Vibrational levels v = 0 to 5 of ⁷⁸Se³²S

The ³Σ⁻ state of ⁷⁸Se³²S, not rotating and with electron spin ignored, is modelled in cm⁻¹ on the whole line by

H = −1.904 d²/dx² + V, V = 40290y² + 800y³ − 200y⁴ − 4600y⁵ + 4800y⁶, y = 1 − e⁻ˣ < 1.

Here x = 1.6(r − 2.051) for a bond length r in Å, and the reduced mass 22.67 u gives the kinetic coefficient K = 1.904. V was fitted to CCSD(T)/def2-TZVPP energies from 1.86 to 2.32 Å (rms error 1 cm⁻¹ about its unrounded minimum) and made to keep a single well outside that range; the rounded numbers define H.

Enclose the eigenvalues E₀ < … < E₅. Could a single Morse curve have these 6 levels? All claims are about this model, not about experiment.

Bounds, including derived ones and any figure marked "at least", are rounded outwards (lower ones down, upper ones up). Unless stated otherwise, widths and differences come from the printed numbers.

A lower bound on E₅ from a trial function needs one on E₆ first. The Morse curve M = 40280(y + 0.0003)² − 2 lies under V, since V − M ≈ 1.996 − 24.17y + 10y² + 800y³ − 200y⁴ − 4600y⁵ + 4800y⁶ is never negative for y ≤ 1 (Sturm's theorem). Its levels, 554.0366(v + ½) − 1.904(v + ½)² − 2, are lower bounds by the min–max principle: E₀ ≥ 274.5, E₁ ≥ 824.7, E₂ ≥ 1371.1, E₃ ≥ 1913.8, E₄ ≥ 2452.6, E₅ ≥ 2987.6 and E₆ ≥ 3518.7.

As trial functions take φ_v = exp(−(145.043 − v)x − 145.5e⁻ˣ) L_v^(290.086 − 2v)(291e⁻ˣ), with L a Laguerre polynomial. They are the eigenfunctions of a Morse curve close to 40308(y + 0.000296)², and their mean energies ε and variances σ² are rational. Kato's inequalities, ε − σ²/(β − ε) ≤ E_v ≤ ε + σ²/(ε − α) for E_(v−1) ≤ α < ε < β ≤ E_(v+1), pass each level's best bound so far to its neighbour. Going down, the first step is 2990.38894 − 2.581/(3518.7 − 2990.38894) for E₅. Going up from E₀ ≤ 276.5012, the first step is 826.72137 + 1.935/550.22017 for E₁.

v | ε | σ² | lower | upper
0 | 276.50119 | 1.036 | 276.4993 | 276.5012
1 | 826.72137 | 1.935 | 826.7178 | 826.7249
2 | 1373.21994 | 1.496 | 1373.2171 | 1373.2227
3 | 1915.99719 | 1.172 | 1915.9950 | 1915.9994
4 | 2455.05344 | 1.526 | 2455.0505 | 2455.0563
5 | 2990.38894 | 2.581 | 2990.3840 | 2990.3938

Lehmann's method uses all functions at once: if (H − λ)(H − 3518.7) is negative on a j-dimensional space, at least j levels lie between λ and 3518.7, and as at most 6 lie below that, E_(6−j) > λ. Take exp(−(140.043 + k)x − 145.5e⁻ˣ) for k = 0, …, N − 1, which span φ₀ to φ₅ at N = 6. With Ritz values from above, the widths, in parts per million of the fundamental (550.2 cm⁻¹), are as follows. The first row is the table above, and the others are taken before rounding. Only the first row's time includes optimizing the exponents.

functions | E₀ | E₁ | E₂ | E₃ | E₄ | E₅ | time
one each | 3.5 | 13 | 10 | 8.0 | 11 | 18 | 600 ms
N = 6 | <0.001 | 0.0029 | 0.092 | 0.97 | 1.8 | 6.4 | 8 ms
N = 10 | <0.001 | <0.001 | <0.001 | <0.001 | 0.012 | 0.73 | 8 ms
N = 14 | <0.001 | <0.001 | <0.001 | <0.001 | <0.001 | <0.001 | 10 ms

For v = 1 and 2, ε is provably below E_v (by up to 0.00049), so the mean alone would have been a false upper bound. The best of these enclosures for ⁷⁸Se³²S, rounded outwards, are:

v | E_v | E_v − 2E_(v−1) + E_(v−2)
0 | [276.49943, 276.49944] | –
1 | [826.72162, 826.72163] | –
2 | [1373.22043, 1373.22044] | [−3.72340, −3.72336]
3 | [1915.99714, 1915.99715] | [−3.72212, −3.72208]
4 | [2455.05269, 2455.05270] | [−3.72118, −3.72114]
5 | [2990.38772, 2990.38773] | [−3.72054, −3.72050]

A Morse spectrum has equal second differences, so these levels are not one. Extrapolating it from the lowest three gives 10E₂ − 15E₁ + 6E₀ for v = 5. That lies in [2990.37643, 2990.37674], and is too low by at least 0.010 cm⁻¹.

Gaps and ratios use the printed bounds unless stated. Intermediate decimals and uncertified values are each rounded from full precision.